A screened interlayer exciton in a magnetic field

For layers 3 apart with screening length r₀ = 1, the attraction is modelled as v = ∫₀^∞ e^(−t) dt/√(r² + 9 + t²). In excitonic units the relative motion in the continuum plane has H = −½∇² + V, with V = −v + 0.00125r² for equal masses and zero pseudomomentum in a field B = 0.1. Enclose E, the second level with angular momentum m = 1.

Bounds are rounded outwards (lower ones down, upper ones up), and coefficients so as to lower each tangent and raise the parabola. Gaps and percentages come from the printed numbers.

On radial functions, with measure r dr, H = −½(d²/dr² + (1/r)d/dr) + 0.5/r² + V. Near 0, v ≈ 0.3102, and far out v ≈ 1/r − 5.5/r³. Since V ≥ −1/r, the Coulomb level with one node, n = 5/2, gives E ≥ −1²/(2·2.5²) = −2/25. V is convex in 1/r, so it lies above its tangent at r = 5.8, 0.0902 − 1.15/r. Hence E ≥ 0.0902 − 1.15²/(2·2.5²) ≥ −0.0156. V is concave in r², so it lies below the parabola −0.1683 + 0.002076r² that touches at r = 7.8. Its frequency is ω = √0.004152, so E ≤ −0.1683 + 4ω ≤ 0.0895.

Some values, each from the unrounded v:
r | r·v | V | tangent | parabola
0.2 | 0.0619 | −0.309 | −5.66 | −0.168
0.7 | 0.212 | −0.302 | −1.55 | −0.167
2 | 0.525 | −0.258 | −0.485 | −0.160
4 | 0.775 | −0.174 | −0.197 | −0.135
5 | 0.837 | −0.136 | −0.140 | −0.116
7 | 0.905 | −0.0681 | −0.0741 | −0.0666
10 | 0.950 | 0.0300 | −0.0248 | 0.0393
20 | 0.987 | 0.451 | 0.0327 | 0.662
40 | 0.997 | 1.98 | 0.0615 | 3.15

Temple's E ≥ ⟨H⟩ − variance/(ρ − ⟨H⟩) needs a floor ρ under all but two levels of m = 1. The tangent at r = 7.4, with n = 7/2, gives 0.1851 − 1.778²/(2·3.5²) ≥ 0.056, which is below E. Counting nodes in a staircase below V gives ρ = 0.176.

Lehmann's and Ritz's bounds from r (1 + αr)exp(−αr), with a geometric sequence of α chosen afresh in each row. The moments (uncertified) are Ritz's, and the variance is that of the mixture with the highest Temple bound. Gaps are relative to the last ⟨v⟩.
functions | first α | ratio | ⟨r⟩ | ⟨v⟩ | variance | lower | upper | gap/⟨v⟩ | seconds, given the α
2 | 0.46 | 1.2 | 8.46 | 0.131 | 0.0047 | 0.031 | 0.082 | 0.36 | 0.02
3 | 0.54 | 1.3 | 7.63 | 0.139 | 0.0014 | 0.055 | 0.068 | 0.092 | 0.02
4 | 0.6 | 1.2 | 7.58 | 0.139 | 6.3e-4 | 0.0609 | 0.0663 | 0.038 | 0.03
6 | 0.5 | 1.2 | 7.35 | 0.141 | 1.4e-4 | 0.06293 | 0.06360 | 0.0048 | 0.03
9 | 0.6 | 1.2 | 7.32 | 0.141 | 1.5e-5 | 0.063274 | 0.063352 | 5.5e-4 | 0.05
13 | 0.4 | 1.2 | 7.32 | 0.141 | 7.4e-7 | 0.0633363 | 0.0633411 | 3.4e-5 | 0.05
18 | 0.4 | 1.2 | 7.32 | 0.141 | 2.7e-7 | 0.0633392 | 0.0633409 | 1.2e-5 | 0.07

So 0.0633392 ≤ E ≤ 0.0633409. Half of the variance comes from r < 9.0 with two functions, and from r < 15 with 18. Relative to ⟨v⟩, the earlier lower bounds fall short of the best upper one by 102% (Coulomb) and 56% (tangent).

Varying r₀:
r₀ | tangent | parabola | lower | upper
0.35 | −0.0184 | 0.0882 | 0.06002 | 0.06003
0.7 | −0.0174 | 0.0888 | 0.06157 | 0.06158
1 | −0.0156 | 0.0895 | 0.06333 | 0.06335
1.4 | −0.0131 | 0.0908 | 0.06599 | 0.06601
2.8 | −0.0035 | 0.0961 | 0.07575 | 0.07576